Which occupied and virtual blocks of T1 and T2 matter: 10 electrons in 8 orbitals of C₆ as a regular octahedron with edges of 1.55 Å

C₆, as a regular octahedron (1 opposite 3, 2 opposite 4) with edges of 1.55 Å. We keep 10 electrons in 8 localized ROHF/6-31G orbitals of the triplet, and freeze the other 26. Filled in the mean field: 1 = σ(C1–C2–C5), 2 = σ(C1–C4–C5), 3 = sp(C3), 4 = sp(C5). Half filled: 5 = sp(C1) + p(C3), 6 = p(C5) − sp(C6). Empty: 7 = σ*(C1–C2), 8 = σ*(C1–C4).

H = Σ h_pq E_pq + ½ Σ (pq|rs)(E_pq E_rs − δ_qr E_ps), where E_pq = a_p†a_q + b_p†b_q, and a and b annihilate up and down electrons. Our bounds are for this finite model, defined by these rounded integrals, with h_pq = h_qp, (pq|rs) = (qp|rs) = (rs|pq) and all others zero. Repulsion integrals under 15 were replaced by their mean field. All energies are in millihartree.
h11 = −4175, h22 = −4175, h33 = −3231, h44 = −3482, h55 = −3417, h66 = −2956, h77 = −3002, h88 = −2994, h12 = −366, h13 = 65, h14 = −63, h15 = 38, h16 = −7, h17 = −236, h18 = 8, h23 = 65, h24 = −63, h25 = 38, h26 = −7, h27 = 8, h28 = −233, h34 = −32, h35 = −195, h36 = 4, h37 = −6, h38 = −5, h45 = −4, h46 = −24, h56 = −1, h57 = 34, h58 = 32, h67 = 2, h68 = 2, h78 = 51
(11|11) = 589, (11|22) = 412, (11|33) = 265, (11|44) = 328, (11|55) = 413, (11|66) = 283, (11|77) = 524, (11|88) = 364, (22|22) = 589, (22|33) = 265, (22|44) = 328, (22|55) = 413, (22|66) = 283, (22|77) = 366, (22|88) = 522, (33|33) = 581, (33|44) = 247, (33|55) = 274, (33|66) = 251, (33|77) = 261, (33|88) = 262, (44|44) = 581, (44|55) = 251, (44|66) = 274, (44|77) = 276, (44|88) = 276, (55|55) = 548, (55|66) = 257, (55|77) = 381, (55|88) = 379, (66|66) = 548, (66|77) = 277, (66|88) = 277, (77|77) = 571, (77|88) = 330, (88|88) = 570
(12|12) = 27, (15|15) = 30, (17|17) = 109, (18|18) = 25, (25|25) = 30, (27|27) = 25, (28|28) = 108, (35|35) = 71, (46|46) = 71, (57|57) = 24, (58|58) = 24, (78|78) = 19
(11|12) = 33, (11|17) = 24, (11|18) = −26, (11|27) = 34, (11|28) = 66, (11|35) = 55, (11|37) = 23, (11|57) = 22, (11|58) = −31, (11|78) = −17, (22|12) = 33, (22|17) = 67, (22|18) = 34, (22|27) = −26, (22|28) = 23, (22|35) = 55, (22|38) = 22, (22|57) = −32, (22|58) = 22, (22|78) = −17, (33|15) = −21, (33|25) = −21, (33|35) = −111, (33|37) = −24, (33|38) = −24, (44|12) = 37, (44|15) = −18, (44|25) = −18, (44|46) = 111, (55|12) = 17, (55|13) = 16, (55|15) = 39, (55|17) = 78, (55|18) = −26, (55|23) = 16, (55|25) = 39, (55|27) = −26, (55|28) = 77, (55|35) = 87, (55|78) = −49, (66|46) = −87, (77|17) = −49, (77|18) = −31, (77|27) = 37, (77|28) = 61, (77|35) = 46, (77|37) = 25, (77|57) = 25, (77|58) = −20, (88|17) = 60, (88|18) = 38, (88|27) = −31, (88|28) = −52, (88|35) = 45, (88|38) = 24, (88|57) = −20, (88|58) = 26
(12|17) = 23, (12|28) = 23, (13|17) = 16, (15|17) = 22, (15|35) = 19, (17|27) = −23, (17|28) = 22, (17|35) = 25, (17|57) = −15, (17|78) = −24, (18|28) = −23, (23|28) = 16, (25|28) = 22, (25|35) = 19, (28|35) = 24, (28|58) = −15, (28|78) = −24, (35|78) = −18

We want the energy E of the lowest triplet to within 0.15, using only some blocks of the three-index conditions. A block takes each factor from one class of the mean field's orbitals: occupied (o), {1,2,3,4}; singly occupied (s), {5,6}; virtual (v), {7,8}. The variational 2-RDM (two-electron reduced density matrix) lower bound, or bootstrap, is a semidefinite program. Its unknowns are the one- and two-body moments (expectation values), and it minimizes ⟨H⟩ under conditions that the true state meets. The moments that it finds, the minimizer, need not be those of any state. They can be taken real, and averaged over spin rotations. For an open shell, averaging over rotations makes the program smaller but the bound weaker. We start with the sum rules ⟨N⟩ = 10, ⟨E_pq N⟩ = 10⟨E_pq⟩ and ⟨S²⟩ = 2, and with ⟨O†O⟩ ≥ 0 for every O that removes two electrons (the P condition), adds two (Q) or moves one (G). At each step we try further conditions, shortlist them, and from that list keep the cheapest that meets the target, or else the cheapest that gains at least three quarters as much as the best. A new block can be a matrix of its own, or share one with other blocks, which adds the entries between them. If it joins the last matrix that we kept, we count only the rise in cost.

For orbital 1, say, α1 = a1†a1, β1 = b1†b1, α1′ = 1 − α1, n1 = E11, m1 = 2 − n1, q1 = n1 − 1, S1 is its spin, and z1, s1 and d1 project on zero, single and double occupation. A configuration lists the number of electrons in each orbital. The upper bound comes from a truncated configuration-interaction (CI) trial state, here multireference CISD (up to two electrons moved from 22221100, 02221120 or 20221102), at −21914.055. Its main configurations, with their weights rounded down, are 22221100 98.6%, 02221120 0.38%, 20221102 0.37%, 11221120 0.07%, 11221102 0.07%, 12122110 0.06%. We build several such states with the help of full CI, which is affordable here, and pick one with a small error. Full CI also guides the search, by showing how much is left to gain. Numbers are computed in floating point unless they are called proved. Proved bounds are rounded outwards. Unproved energies and gains can be off by 1 in their last digit, as we round them so that they add up. Working uses the printed numbers, an expectation value given without working uses the unrounded moments, and a 0 may be a small number rounded.

Step 1. P, Q and G give −21916.164, which leaves a gap of 2.109. We show a few of the moments, rounded, in units of 10⁻⁴. We mostly pick ones that differ a lot from the trial state's, or that a test below depends on.
moment | meaning | trial state | minimizer
m2n8 | holes in σ(C1–C4–C5) times electrons in σ*(C1–C4) | 185 | 223
n7n8 | electrons in σ*(C1–C2) times electrons in σ*(C1–C4) | 4 | 88
S5·S7 | spin correlation of orbital 5 and σ*(C1–C2) | 0 | 17
S5·S8 | spin correlation of orbital 5 and σ*(C1–C4) | 0 | 17
E82² | a pair from σ(C1–C4–C5) to σ*(C1–C4) | −1226 | −1275
E51E25 | electrons from σ(C1–C2–C5) to orbital 5 and from orbital 5 to σ(C1–C4–C5) | −30 | 20
E71E53 | electrons from σ(C1–C2–C5) to σ*(C1–C2) and from sp(C3) to orbital 5 | −372 | −482
Against the trial state, the minimizer changes the terms of H that move no electrons by +3.92. Among the others, it saves most on moving two electrons from σ(C1–C2–C5) and sp(C3) to orbital 5 and σ*(C1–C2) (−0.55), then a pair from σ(C1–C4–C5) to σ*(C1–C4) (−0.52), then two electrons from σ(C1–C4–C5) and sp(C3) to orbital 5 and σ*(C1–C4) (−0.52).

To find the numbered tests, we scan thousands of simple three-index inequalities at the minimizer, and pick a few that it breaks, favouring short ones with a large estimated gain.

Erdahl's T2 condition is ⟨O†O + OO†⟩ ≥ 0 for any sum O of products of a creator followed by two annihilators. The three-body terms cancel. T2′ extends T2 by letting each of its two squares add its own single annihilators, on any of the same orbitals, to O.
(1) This tests the amplitude for moving an electron from σ(C1–C2–C5) to σ(C1–C4–C5) with the T2′ operators u = E75a7, v = a1E15 and w = E25a1, writing (u,v) for ⟨u†v + vu†⟩.
(u,u) = ⟨n7 − d7 − 2 S5·S7⟩ = 136 − 60 − 2(17) = 42
(v,v) = ⟨m1 − z1 − 2 S1·S5⟩ = 133 − 52 − 2(12) = 57
(w,w) = ⟨½ m1 + ½ m2 − ½ m1m2 − ½ m1q5 + ½ m2q5 − 2 S2·S5⟩ = ½(133) + ½(130) − ½(29) − ½(−13) + ½(−12) − 2(11) = 95.5
(u,v) = ⟨−¼ m1n7 + S1·S7⟩ = −¼(229) + (−9) ≈ −66
(u,w) = ⟨−½ E71E27⟩ = −½(−30) = 15
(v,w) = ⟨½ E21m1 + E51E25⟩ = ½(37) + 20 = 38.5
For O = 2u + 2v − w, (O,O) = 4(42) + 4(57) + 95.5 + 8(−66) − 4(15) − 4(38.5) = −250.5, which is impossible. The trial state gives 208.

(2) This tests the amplitude for moving a pair from σ*(C1–C2) to σ*(C1–C4) with the T2 operators u = a7†a2a8 and v = b8†a2b7.
(u,u) = ⟨α2α7′α8 + α2′α7α8′⟩ = ⟨½ n8 + ¼ m2n7 − ¼ m2n8 − ¼ n7n8 − ⅓ S2·S7 + ⅓ S2·S8 − ⅓ S7·S8⟩ = ½(132) + ¼(69) − ¼(223) − ¼(88) − ⅓(2) + ⅓(−8) − ⅓(−1) = 2.5
(v,v) = ⟨α2β7β8′ + α2′β7′β8⟩ = ⟨½ n7 − ¼ m2n7 + ¼ m2n8 − ¼ n7n8 − ⅓ S2·S7 + ⅓ S2·S8 − ⅓ S7·S8⟩ = ½(136) − ¼(69) + ¼(223) − ¼(88) − ⅓(2) + ⅓(−8) − ⅓(−1) = 81.5
(u,v) = ⟨a8†b8†b7a7⟩ = ⟨½ E87²⟩ = ½(70) = 35
For O = 3u − v, (O,O) = 9(2.5) + 81.5 − 6(35) = −106, which is impossible. The trial state gives 73.

T1 is like T2, but for products of three annihilators.
A condition's cost is its number of Lagrange multipliers: one for an equation or inequality, and r(r + 1)/2 for each spin block with r rows, which makes 6304 for P, Q and G. Its least eigenvalue is that of its matrix at the current minimizer, in the moments' units, with a row for each distinct product of operators. Its gain is the rise in the bound when we add it and solve again.
condition | cost | least eigenvalue | gain
T1 on ooo | 220 | 9862 | 0.000
T1 on oos | 606 | 4922 | 0.000
T1 on oov | 606 | −8.7 | 0.243
T1 on oss | 146 | 3.3 | 0.000
T1 on osv | 664 | −27 | 0.146
T1 on ovv | 146 | −6.7 | 0.054
T1 on sss | 3 | 1.2 | 0.000
T1 on ssv | 39 | −15 | 0.046
T1 on svv | 39 | 4910 | 0.000
T1 on vvv | 3 | 9898 | 0.000
T2 on o†oo | 2380 | −1.1 | 0.002
T2 on o†os | 2608 | −36 | 0.105
T2 on o†ov | 2608 | −5.9 | 0.036
T2 on o†ss | 146 | −1.3 | 0.000
T2 on o†sv | 664 | 4905 | 0.000
T2 on o†vv | 146 | 9874 | 0.000
T2 on s†oo | 606 | 4892 | 0.000
T2 on s†os | 664 | 14 | 0.000
T2 on s†ov | 664 | −25 | 0.140
T2 on s†ss | 39 | 7.6 | 0.000
T2 on s†sv | 172 | 11 | 0.000
T2 on s†vv | 39 | 4941 | 0.000
T2 on v†oo | 606 | 9870 | 0.000
T2 on v†os | 664 | 4936 | 0.000
T2 on v†ov | 664 | −14 | 0.281
T2 on v†ss | 39 | −1.1 | 0.000
T2 on v†sv | 172 | −19 | 0.065
T2 on v†vv | 39 | 3.8 | 0.000
We keep T1 on oov, and the gap falls to 1.866.

Step 2.
moment | meaning | trial state | minimizer
m1n7 | holes in σ(C1–C2–C5) times electrons in σ*(C1–C2) | 191 | 222
n7n8 | electrons in σ*(C1–C2) times electrons in σ*(C1–C4) | 4 | 65
S5·S8 | spin correlation of orbital 5 and σ*(C1–C4) | 0 | 15
E51E25 | electrons from σ(C1–C2–C5) to orbital 5 and from orbital 5 to σ(C1–C4–C5) | −30 | 21
E71E53 | electrons from σ(C1–C2–C5) to σ*(C1–C2) and from sp(C3) to orbital 5 | −372 | −471

(3) This tests the amplitude for moving an electron from σ(C1–C2–C5) to σ(C1–C4–C5) with the T1 operators u = a1b5a7, v = a2b5a7 and w = b2a5a7.
(u,u) = ⟨α1β5α7 + α1′β5′α7′⟩ = ⟨¼ m1 + ¼ n7 − ¼ m1q5 − ¼ m1n7 + ¼ q5n7 − ⅓ S1·S5 + ⅓ S1·S7 − ⅓ S5·S7⟩ = −4, which is already impossible
(v,v) = ⟨α2β5α7 + α2′β5′α7′⟩ = ⟨¼ m2 + ¼ n7 − ¼ m2q5 − ¼ m2n7 + ¼ q5n7 − ⅓ S2·S5 + ⅓ S2·S7 − ⅓ S5·S7⟩ = 39
(w,w) = ⟨β2α5α7 + β2′α5′α7′⟩ = ⟨¼ m2 + ¼ n7 − ¼ m2q5 − ¼ m2n7 + ¼ q5n7 − ⅓ S2·S5 − ⅓ S2·S7 + ⅓ S5·S7⟩ = 48
(u,v) = ⟨−a2†a1 + a2†a1β5 + a2†a1α7⟩ = ⟨−⅙ E21 + ⅓ E21q5 + ⅙ E21n7 + ⅙ E51E25 − ⅙ E71E27⟩ = 6
(u,w) = ⟨−a5†b2†b5a1⟩ = ⟨−⅙ E21 − ⅙ E21q5 − ⅓ E51E25⟩ = −15
(v,w) = ⟨−a2†b5†b2a5⟩ = ⟨⅔ S2·S5⟩ = 6
For O = 5u − v + w, (O,O) = 25(−4) + 39 + 48 − 10(6) + 10(−15) − 2(6) = −235, which is impossible. The trial state gives 236.

(4) This tests the amplitude for moving an electron from σ(C1–C2–C5) to σ(C1–C4–C5) with the T2 operators u = E51a7, v = E52a7 and w = E57a1.
(u,u) = ⟨½ m1 + ½ n7 + ½ m1q5 − ½ m1n7 − ½ q5n7 − 2 S1·S5⟩ = 9
(v,v) = ⟨½ m2 + ½ n7 + ½ m2q5 − ½ m2n7 − ½ q5n7 − 2 S2·S5⟩ = 89
(w,w) = ⟨½ m1 + ½ n7 + ½ m1q5 − ½ m1n7 − ½ q5n7 − 2 S5·S7⟩ = −1, which is already impossible
(u,v) = ⟨½ E21n7 + E51E25⟩ = 55
(u,w) = ⟨−¼ m1 − ¼ n7 − ¼ m1q5 + ¼ m1n7 + ¼ q5n7 + S1·S5 − S1·S7 + S5·S7⟩ = 20
(v,w) = ⟨−½ E51E25 + ½ E71E27⟩ = −26
For O = 2u − v − w, (O,O) = 4(9) + 89 + (−1) − 4(55) − 4(20) + 2(−26) = −228, which is impossible. The trial state gives 234.

From here on we list a block on its own only if its least eigenvalue is negative, and among the six lowest for single blocks. We try only a few shared matrices: up to five that add a block to the last matrix that we kept and, from step 3, up to two that pair new blocks of the other type, T1 or T2. Where there are more to choose from, we compare their least eigenvalues, and favour low ones. We solve with 32 conditions, and list 11.
condition | cost | least eigenvalue | gain
T1 on osv | 664 | −24 | 0.112
T1 on ssv | 39 | −5.5 | 0.003
T2 on o†os | 2608 | −32 | 0.085
T2 on s†ov | 664 | −19 | 0.091
T2 on v†ss | 39 | −5.8 | 0.008
T2 on v†sv | 172 | −14 | 0.034
T1 on oov and oos in one matrix | 1774 | −4.7 | 0.132
T1 on oov and osv in one matrix | 1880 | −26 | 0.209
T1 on oov and ovv in one matrix | 706 | −7.5 | 0.222
T1 on oov and ssv in one matrix | 319 | −6.1 | 0.019
T1 on oov and vvv in one matrix | 67 | −5.2 | 0.078
We keep T1 on oov and ovv in one matrix, and the gap falls to 1.644.

Step 3.
moment | meaning | trial state | minimizer
n7n8 | electrons in σ*(C1–C2) times electrons in σ*(C1–C4) | 4 | 44
S1·S5 | spin correlation of σ(C1–C2–C5) and orbital 5 | 0 | 12
S2·S5 | spin correlation of σ(C1–C4–C5) and orbital 5 | 0 | 11
E51E25 | electrons from σ(C1–C2–C5) to orbital 5 and from orbital 5 to σ(C1–C4–C5) | −30 | 19
E71E53 | electrons from σ(C1–C2–C5) to σ*(C1–C2) and from sp(C3) to orbital 5 | −372 | −465

(5) This tests the amplitude for moving an electron from σ(C1–C2–C5) to σ(C1–C4–C5) with the T1 operators u = a1b5a7, v = b1a5a7 and w = b2a5a7.
(u,u) = ⟨α1β5α7 + α1′β5′α7′⟩ = ⟨¼ m1 + ¼ n7 − ¼ m1q5 − ¼ m1n7 + ¼ q5n7 − ⅓ S1·S5 + ⅓ S1·S7 − ⅓ S5·S7⟩ = −2, which is already impossible
(v,v) = ⟨β1α5α7 + β1′α5′α7′⟩ = ⟨¼ m1 + ¼ n7 − ¼ m1q5 − ¼ m1n7 + ¼ q5n7 − ⅓ S1·S5 − ⅓ S1·S7 + ⅓ S5·S7⟩ = 11
(w,w) = ⟨β2α5α7 + β2′α5′α7′⟩ = ⟨¼ m2 + ¼ n7 − ¼ m2q5 − ¼ m2n7 + ¼ q5n7 − ⅓ S2·S5 − ⅓ S2·S7 + ⅓ S5·S7⟩ = 48
(u,v) = ⟨−a1†b5†b1a5⟩ = ⟨⅔ S1·S5⟩ = 8
(u,w) = ⟨−a5†b2†b5a1⟩ = ⟨−⅙ E21 − ⅙ E21q5 − ⅓ E51E25⟩ = −16
(v,w) = ⟨−b2†b1 + b2†b1α5 + b2†b1α7⟩ = ⟨−⅙ E21 + ⅓ E21q5 + ⅓ E21n7 + ⅙ E51E25 + ⅙ E71E27⟩ = 7
For O = 3u − v + w, (O,O) = 9(−2) + 11 + 48 − 6(8) + 6(−16) − 2(7) = −117, which is impossible. The trial state gives 110.

(6) This tests the amplitude for moving an electron from σ(C1–C2–C5) to σ(C1–C4–C5) with the T2′ operators u = E85a8, v = a2E25 and w = E15a2.
(u,u) = ⟨n8 − d8 − 2 S5·S8⟩ = 129 − 56 − 2(10) = 53
(v,v) = ⟨m2 − z2 − 2 S2·S5⟩ = 126 − 48 − 2(11) = 56
(w,w) = ⟨½ m1 + ½ m2 − ½ m1m2 + ½ m1q5 − ½ m2q5 − 2 S1·S5⟩ = ½(129) + ½(126) − ½(32) + ½(−4) − ½(−3) − 2(12) = 87
(u,v) = ⟨−¼ m2n8 + S2·S8⟩ = −¼(212) + (−9) = −62
(u,w) = ⟨−½ E81E28⟩ = −½(−31) = 15.5
(v,w) = ⟨½ m2E21 + E51E25⟩ = ½(34) + 19 = 36
For O = 2u + 2v − w, (O,O) = 4(53) + 4(56) + 87 + 8(−62) − 4(15.5) − 4(36) = −179, which is impossible. The trial state gives 210.

We solve with 33 conditions, and list 13.
condition | cost | least eigenvalue | gain
T1 on osv | 664 | −24 | 0.108
T1 on ssv | 39 | −7.9 | 0.013
T2 on o†os | 2608 | −35 | 0.095
T2 on s†ov | 664 | −19 | 0.088
T2 on v†ss | 39 | −7.2 | 0.015
T2 on v†sv | 172 | −18 | 0.023
T1 on oov, ovv and ooo in one matrix | 1244 | −4.0 | 0.168
T1 on oov, ovv and oos in one matrix | 2334 | −3.3 | 0.109
T1 on oov, ovv and oss in one matrix | 978 | −4.5 | 0.025
T1 on oov, ovv and osv in one matrix | 2456 | −25 | 0.277
T1 on oov, ovv and ssv in one matrix | 455 | −11 | 0.048
T2 on o†os and s†ov in one matrix | 5832 | −37 | 0.119
T2 on o†os and o†ov in one matrix | 10336 | −36 | 0.177
We keep T1 on oov, ovv and osv in one matrix, and the gap falls to 1.367.

Step 4. The unit is now 10⁻⁵.
moment | meaning | trial state | minimizer
m3q6 | holes in sp(C3) times excess electrons in orbital 6 | 8 | 71
n7n8 | electrons in σ*(C1–C2) times electrons in σ*(C1–C4) | 43 | 342
S3·S5 | spin correlation of sp(C3) and orbital 5 | 3 | −56
E87q6 | an electron from σ*(C1–C2) to σ*(C1–C4), times excess electrons in orbital 6 | −1 | −189
E71E53 | electrons from σ(C1–C2–C5) to σ*(C1–C2) and from sp(C3) to orbital 5 | −3717 | −4604
Against the trial state, the minimizer changes the terms of H that move no electrons by +2.77. Among the others, it saves most on moving two electrons from σ(C1–C2–C5) and sp(C3) to orbital 5 and σ*(C1–C2) (−0.44), then two electrons from σ(C1–C4–C5) and sp(C3) to orbital 5 and σ*(C1–C4) (−0.42), then an electron from σ*(C1–C2) to σ*(C1–C4) (−0.25).

(7) This tests the amplitude for moving an electron from σ*(C1–C2) to σ*(C1–C4) with the T2′ operators u = q6a2, v = E78a2 and w = m3a2.
(u,u) = ⟨1 − s6⟩ = 100000 − 99894 = 106
(v,v) = ⟨n8 + ½ m2n7 − ½ m2n8 − ½ n7n8 − 2 S7·S8⟩ = 1249 + ½(453) − ½(2064) − ½(342) − 2(−7) = 286.5
(w,w) = ⟨m3 + 2 z3⟩ = 227 + 2(18) = 263
(u,v) = ⟨E87q6⟩ = −189
(u,w) = ⟨m3q6⟩ = 71
(v,w) = ⟨E87m3⟩ = 38
For O = 2u + v − w, (O,O) = 4(106) + 286.5 + 263 + 4(−189) − 4(71) − 2(38) = −142.5, which is impossible. The trial state gives 530.

We solve with 32 conditions, and list 13.
condition | cost | least eigenvalue | gain
T1 on ssv | 39 | −53 | 0.013
T2 on o†os | 2608 | −10 | 0.000
T2 on s†ov | 664 | −21 | 0.001
T2 on s†sv | 172 | −44 | 0.002
T2 on v†ss | 39 | −41 | 0.004
T2 on v†sv | 172 | −40 | 0.001
T1 on oov, ovv, osv and ooo in one matrix | 1948 | −58 | 0.208
T1 on oov, ovv, osv and oos in one matrix | 3550 | −39 | 0.135
T1 on oov, ovv, osv and oss in one matrix | 1554 | −90 | 0.042
T1 on oov, ovv, osv and ssv in one matrix | 743 | −76 | 0.068
T1 on oov, ovv, osv and vvv in one matrix | 163 | −52 | 0.098
T2 on s†oo and s†sv in one matrix | 1386 | −84 | 0.008
T2 on s†ss and v†sv in one matrix | 355 | −83 | 0.001
The last addition has cut the gain of T2 on o†os from 0.095 to 0.000. We keep T1 on oov, ovv, osv and ooo in one matrix, and the gap falls to 1.159.

Step 5. The unit is now 10⁻⁴.
moment | meaning | trial state | minimizer
q6 | excess electrons in orbital 6 | 2 | 10
s6 | orbital 6 singly occupied | 9998 | 9988
n7n8 | electrons in σ*(C1–C2) times electrons in σ*(C1–C4) | 4 | 29
E87q6 | an electron from σ*(C1–C2) to σ*(C1–C4), times excess electrons in orbital 6 | 0 | −20
E71E53 | electrons from σ(C1–C2–C5) to σ*(C1–C2) and from sp(C3) to orbital 5 | −372 | −446

(8) This tests the amplitude for moving an electron from σ*(C1–C2) to σ*(C1–C4) with the T1 operators u = a6b6a7 and v = a6b6a8.
(u,u) = ⟨α6β6α7 + α6′β6′α7′⟩ = ⟨½ − ½ q6 − ½ s6 + ½ q6n7⟩ = 5000 − ½(10) − ½(9988) + ½(8) = 5
(v,v) = ⟨α6β6α8 + α6′β6′α8′⟩ = ⟨½ − ½ q6 − ½ s6 + ½ q6n8⟩ = 5000 − ½(10) − ½(9988) + ½(6) = 4
(u,v) = ⟨−a8†a7 + a8†a7α6 + a8†a7β6⟩ = ⟨½ E87q6⟩ = ½(−20) = −10
For O = u + v, (O,O) = 5 + 4 + 2(−10) = −11, which is impossible. The trial state gives 0.3.

We solve with 31 conditions, and list 13.
condition | cost | least eigenvalue | gain
T1 on ssv | 39 | −5.8 | 0.021
T2 on o†os | 2608 | −0.93 | 0.001
T2 on s†ov | 664 | −1.4 | 0.001
T2 on s†sv | 172 | −5.1 | 0.005
T2 on v†ss | 39 | −3.3 | 0.003
T2 on v†sv | 172 | −3.3 | 0.001
T1 on oov, ovv, osv, ooo and oos in one matrix | 4238 | −3.1 | 0.167
T1 on oov, ovv, osv, ooo and oss in one matrix | 1890 | −8.7 | 0.064
T1 on oov, ovv, osv, ooo and ssv in one matrix | 911 | −8.2 | 0.086
T1 on oov, ovv, osv, ooo and svv in one matrix | 911 | −1.9 | 0.110
T1 on oov, ovv, osv, ooo and vvv in one matrix | 203 | −4.4 | 0.106
T2 on s†oo and s†sv in one matrix | 1386 | −8.5 | 0.011
T2 on s†ss and s†sv in one matrix | 355 | −7.9 | 0.005
We keep T1 on oov, ovv, osv, ooo and oos in one matrix, and the gap falls to 0.992.

Step 6.
moment | meaning | trial state | minimizer
q6 | excess electrons in orbital 6 | 2 | 11
s6 | orbital 6 singly occupied | 9998 | 9987
E87q5 | an electron from σ*(C1–C2) to σ*(C1–C4), times excess electrons in orbital 5 | −2 | 22
E87q6 | an electron from σ*(C1–C2) to σ*(C1–C4), times excess electrons in orbital 6 | 0 | −20
E71E53 | electrons from σ(C1–C2–C5) to σ*(C1–C2) and from sp(C3) to orbital 5 | −372 | −441

(9) This tests the amplitude for moving an electron from σ*(C1–C2) to σ*(C1–C4) with the T2 operators u = E65a7 and v = E65a8.
(u,u) = ⟨½ − ½ q5 + ½ q6 − ½ q5q6 + ½ q5n7 − ½ q6n7 − 2 S5·S6⟩ = 5000 − ½(12) + ½(11) − ½(−2) + ½(−5) − ½(9) − 2(2492) = 9.5
(v,v) = ⟨½ − ½ q5 + ½ q6 − ½ q5q6 + ½ q5n8 − ½ q6n8 − 2 S5·S6⟩ = 5000 − ½(12) + ½(11) − ½(−2) + ½(−4) − ½(7) − 2(2492) = 11
(u,v) = ⟨½ E87q5 − ½ E87q6⟩ = ½(22) − ½(−20) = 21
For O = u − v, (O,O) = 9.5 + 11 − 2(21) = −21.5, which is impossible. The trial state gives 24.7.

We solve with 30 conditions, and list 13.
condition | cost | least eigenvalue | gain
T1 on ssv | 39 | −6.3 | 0.013
T2 on o†ss | 146 | −2.4 | 0.000
T2 on s†ov | 664 | −0.53 | 0.000
T2 on s†sv | 172 | −5.6 | 0.003
T2 on v†ss | 39 | −2.9 | 0.002
T2 on v†sv | 172 | −3.1 | 0.000
T1 on oov, ovv, osv, ooo, oos and oss in one matrix | 2450 | −7.1 | 0.062
T1 on oov, ovv, osv, ooo, oos and sss in one matrix | 267 | −0.16 | 0.000
T1 on oov, ovv, osv, ooo, oos and ssv in one matrix | 1191 | −12 | 0.104
T1 on oov, ovv, osv, ooo, oos and svv in one matrix | 1191 | −1.4 | 0.102
T1 on oov, ovv, osv, ooo, oos and vvv in one matrix | 267 | −3.5 | 0.079
T2 on s†oo and s†sv in one matrix | 1386 | −8.9 | 0.007
T2 on s†ss and v†sv in one matrix | 355 | −7.6 | 0.001
We keep T1 on oov, ovv, osv, ooo, oos and vvv in one matrix, and the gap falls to 0.913.

Step 7. The unit is now 10⁻⁵.
moment | meaning | trial state | minimizer
s6 | orbital 6 singly occupied | 99976 | 99874
S3·S5 | spin correlation of sp(C3) and orbital 5 | 3 | −47
E87q5 | an electron from σ*(C1–C2) to σ*(C1–C4), times excess electrons in orbital 5 | −21 | 212
E87q6 | an electron from σ*(C1–C2) to σ*(C1–C4), times excess electrons in orbital 6 | −1 | −205
E71E53 | electrons from σ(C1–C2–C5) to σ*(C1–C2) and from sp(C3) to orbital 5 | −3717 | −4369
Against the trial state, the minimizer changes the terms of H that move no electrons by +2.17. Among the others, it saves most on moving two electrons from σ(C1–C2–C5) and sp(C3) to orbital 5 and σ*(C1–C2) (−0.33), then two electrons from σ(C1–C4–C5) and sp(C3) to orbital 5 and σ*(C1–C4) (−0.32), then an electron from σ*(C1–C2) to σ*(C1–C4) (−0.23).

(10) This tests the amplitude for moving an electron from σ*(C1–C2) to σ*(C1–C4) with the T2′ operators u = q6a2, v = E78a2 and w = q5a2.
(u,u) = ⟨1 − s6⟩ = 100000 − 99874 = 126
(v,v) = ⟨n8 + ½ m2n7 − ½ m2n8 − ½ n7n8 − 2 S7·S8⟩ = 1210 + ½(353) − ½(1993) − ½(177) − 2(−2) = 305.5
(w,w) = ⟨1 − s5⟩ = 100000 − 99664 = 336
(u,v) = ⟨E87q6⟩ = −205
(u,w) = ⟨q5q6⟩ = −16
(v,w) = ⟨E87q5⟩ = 212
For O = 5u + 4v − 2w, (O,O) = 25(126) + 16(305.5) + 4(336) + 40(−205) − 20(−16) − 16(212) = −1890, which is impossible. The trial state gives 6890.

We solve with 28 conditions, and list 12.
condition | cost | least eigenvalue | gain
T1 on ssv | 39 | −66 | 0.016
T2 on o†os | 2608 | −6.9 | 0.000
T2 on s†ov | 664 | −4.3 | 0.000
T2 on s†sv | 172 | −44 | 0.003
T2 on v†ss | 39 | −25 | 0.002
T2 on v†sv | 172 | −16 | 0.001
T1 on oov, ovv, osv, ooo, oos, vvv and oss in one matrix | 2482 | −65 | 0.066
T1 on oov, ovv, osv, ooo, oos, vvv and sss in one matrix | 271 | −0.33 | 0.001
T1 on oov, ovv, osv, ooo, oos, vvv and ssv in one matrix | 1207 | −111 | 0.106
T1 on oov, ovv, osv, ooo, oos, vvv and svv in one matrix | 1207 | −17 | 0.123
T2 on s†oo and s†sv in one matrix | 1386 | −77 | 0.007
T2 on s†ss and s†sv in one matrix | 355 | −69 | 0.003
We keep T1 on oov, ovv, osv, ooo, oos, vvv and svv in one matrix, and the gap falls to 0.790.

We stop here, at our limit of seven steps.

These seven additions cost 11428, and fall short of the target. For comparison, P, Q and G would leave 0.588 with all of T1 at a cost of 15792, or 0.049 with all of T2′ at a cost of 164856.

For the member of the multiplet with Sz = S, which S₊ annihilates, instead of the average over rotations, P, Q and G alone would cost 18200 and leave an energy gap of 0.907.

For the conditions that we kept, the Lagrange multipliers write H as a constant plus terms with nonnegative expectation values (a sum-of-squares certificate, too long to print). Rounding them and the trial state, checking in exact arithmetic and rounding the result outwards proves −21914.845 ≤ E ≤ −21914.054.
Evaluating the certificate in the trial state shows where the remaining gap is, rounded so as to add up: 0.020 in P, 0.090 in Q, 0.470 in G and 0.210 in T1 on oov, ovv, osv, ooo, oos, vvv and svv in one matrix. Full CI gives −21914.079, so 0.024 of the gap is the trial state's own error.